Stability against breakup of a negative biexciton with hole mass 10 and electron masses 10, 10 and 1 in a plane

Five point charges move in a continuous plane, with H = Σ pᵢ²/2mᵢ + Σᵢ<ⱼ qᵢqⱼ/rᵢⱼ and ħ = 1. Particles 1 to 5 have charges +1, +1, −1, −1, −1 and masses 10, 10, 10, 10, 1. E is the bottom of the spectrum, at zero total momentum, with identical particles symmetric in space. Labels such as 13 name groups of particles. Is there a bound state, and by how much?

All bounds are rounded outwards (lower ones down, upper ones up). Percentages come from the printed numbers and, except the first trial function's, are rounded down.

By the HVZ theorem the continuum starts at the lowest breakup into two fragments. A trial energy proves binding only against lower bounds on those. A fragment with no attraction counts as 0, and a pair with attraction −g/r and ν = 1/mᵢ + 1/mⱼ has −2g²/ν. Triples are bounded below by a verified local energy (Barta) or by their pairs, and quadruples by a splitting into triples. Upper bounds come from Gaussians or from their own breakups. Rounded outwards:
13, 14, 23, 24: g = 1, ν = 0.2, energy −10
15, 25: g = 1, ν = 1.1, energy [−1.818182, −1.818181]
123, 124: [−11.304560, −11.215834], at least 12% below its pair 13
125: [−2.226940, −2.209945], at least 21% below its pair 15
134, 234: [−11.304560, −11.215834], at least 12% below its pair 13
135, 145, 235, 245: [−10.014000, −10.000000], not shown to be below its pair 13
1234: [−25.608641, −21.928771]
1235, 1245: [−14.386541, −13.094157]
1345, 2345: [−11.646161, −11.215834]

The breakups, up to symmetry, are:
fragments | their charges | energy
1234 + 5 | 0, −1 | [−25.608641, −21.928771]
135 + 24 | −1, 0 | [−20.014000, −20.000000]
1235 + 4 | 0, −1 | [−14.386541, −13.094157]
134 + 25 | −1, 0 | [−13.122742, −13.034015]
123 + 45 | +1, −2 | [−11.304560, −11.215834]
1345 + 2 | −2, +1 | [−11.646161, −11.215834]
125 + 34 | +1, −2 | [−2.226940, −2.209945]
345 + 12 | −3, +2 | 0
The lowest is 1234 + 5.

A first trial function is exp(−Σ aᵢⱼrᵢⱼ²), with a₁₃ = a₁₄ = a₂₃ = a₂₄ = 17, a₁₅ = a₂₅ = 0.0087 and the rest zero. Its kinetic energy is Σaν ≈ (4 × 17 × 0.2 + 2 × 0.0087 × 1.1) ≈ 13.62. Each ⟨1/r⟩ is √(2π/Ω), where Ω is the pair's resistance in a network of conductances aᵢⱼ: Ω₁₂ = 0.05881, Ω₁₃ = Ω₁₄ = Ω₂₃ = Ω₂₄ = 0.04411, Ω₁₅ = Ω₂₅ = 57.49, Ω₃₄ = 0.05882, Ω₃₅ = Ω₄₅ = 57.50. The potential energy is 10.34 − 4 × 11.93 − 2 × 0.3306 + 10.34 + 2 × 0.3306 ≈ −27.04. The total, about −13.42, is 48% short of −25.608641.

Sums of such Gaussians, symmetrized and with every aᵢⱼ locally optimized as a random search adds terms, under a growing cap on their widths, give in ball arithmetic the upper bounds U. Margins are relative, and rounded down.
Gaussians | U | margin below −25.608641 | below −21.928771 (no proof) | seconds
1 | −18.0765 | −29.5% | −17.6% | 0.06
4 | −21.0338 | −17.9% | −4.09% | 0.3
12 | −21.8205 | −14.8% | −0.494% | 1.2
35 | −21.918459 | −14.5% | −0.0471% | 2.4
100 | −21.928106 | −14.4% | −0.00304% | 7.3
300 | −21.928786 | −14.4% | 6.84×10⁻⁵% | 33

The best U is 1.5×10⁻⁵ below the fragments' own upper bound, but two upper bounds prove nothing. Binding stays unproved until 1234 + 5 can be shown to lie above −21.928786. A separate splitting of H into triples gives E ≥ −27.218, so the binding energy is at most 5.29.

In the last trial state (⟨1/r⟩ is rounded so as to raise the energy, and ⟨r⟩ is uncertified):
pairs | qᵢqⱼ | ⟨1/r⟩ | ⟨r⟩ | ⟨r⟩ of the pair alone
12 | +1 | 8.5850 | 0.181 | –
13, 14, 23, 24 | −1 | 15.256 | 0.138 | 0.100
15, 25 | −1 | 0.026730 | 58.9 | 0.550
34 | +1 | 8.5850 | 0.181 | –
35, 45 | +1 | 0.026714 | 58.9 | –